Five charged spinless bosons on a sphere

Five charged spinless bosons move on a continuous sphere of radius R = 1.5 bohr. In units of R and ħ²/mR², and with angular momenta l, H = Σ½lᵢ² + ΣV over ten pairs, with V = 1.5/r along the chord r. E is the lowest level of symmetry Sᵉ.

Bounds are rounded outwards (lower ones down, upper ones up); a tiny safety margin can shift even round values. Gaps come from the printed numbers.

Shells l = 0, 1, 2, 3, … have energies 0, 1, 3, 6, … This symmetry first occurs in the configuration s⁵, and has 1, 1, 1, 1, 1, 1, 2, … multiplets at kinetic energies 0, 2, 4, 5, 6, 7, 8, … So r ≤ 2 gives E ≥ 0 + 10 × 0.75 = 7.5.

In Legendre polynomials 1/r = ΣPₖ and r = 4/3 − (4/5)P₁ − (4/21)P₂ − … By exchange symmetry and angular momentum J, that state and the first of some other symmetries have these numbers of pairs.
pair | J | ⟨1/r⟩ = ⟨P₀⟩ + ⟨P₁⟩ + … | ⟨r⟩ | Sᵉ | P° | Dᵉ | F°
s², symmetric | 0 | 1 | 4/3 | 10 | 6 | 3 | 1
sp, symmetric | 1 | 1 + 1/3 = 4/3 | 16/15 | 0 | 4 | 6 | 6
p², symmetric | 2 | 1 + 0 + 1/25 = 26/25 | 232/175 | 0 | 0 | 1 | 3
For Sᵉ, first order is 0 + 1.5 × (10.0000), so E ≤ 15.001. Bazley's V ≥ Π(ΠV⁻¹Π)⁻¹Π, with Π projecting on this configuration, puts 1/⟨r⟩ for ⟨1/r⟩, giving 0 + 1.5 × (7.5000) ≈ 11.250, but the untouched levels start at 2, so only that much is proved.

Projecting V + c on all products under a kinetic cut leaves the others above cut − 10c. For example 1/(V + 1) ≈ 0.453 − 0.170P₁ − 0.0799P₂ − 0.0457P₃ − … Against Rayleigh–Ritz there, relative to the Coulomb shift 13.0:
cut | multiplets | c | lower | upper | gap | time
4 | 2 | 0 | 4.000 | 13.884 | 76% | 5 ms
8 | 6 | 0 | 8.000 | 13.274 | 41% | 40 ms
12 | 13 | 0 | 12.000 | 13.152 | 8.9% | 0.13 s
18 | 34 | 0.4 | 12.705 | 13.042 | 2.6% | 0.54 s
24 | 71 | 1 | 12.769 | 13.013 | 1.9% | 5.9 s (with set-up for all rows)
At the last cut c = 0 would give 12.737. Altogether 12.769 ≤ E ≤ 13.013. In the trial state's main configurations, the projected (and trial) state has weight 0.759 (0.723) in s⁵, 0.176 (0.185) in s³p², 0.024 (0.031) in s²p²d, 0.020 (0.027) in s³d² and 0.011 (0.012) in sp⁴, and its pairs average P₁ ≈ −0.132 (−0.136), P₂ ≈ −0.040 (−0.047) and P₃ ≈ −0.008 (−0.012).

The same method encloses those other symmetries' lowest levels.
symmetry | first in | first order | lowest level | against E
P° | s⁴p | 1 + 1.5 × (6.0000 + 5.3333) ≈ 18.000 | [14.80, 15.25] | 1.787 to 2.481 above
Dᵉ | s³p² | 2 + 1.5 × (3.0000 + 8.0000 + 1.0400) ≈ 20.060 | [15.75, 16.22] | 2.737 to 3.451 above
F° | s²p³ | 3 + 1.5 × (1.0000 + 8.0000 + 3.1200) ≈ 21.180 | [16.68, 17.08] | 3.667 to 4.311 above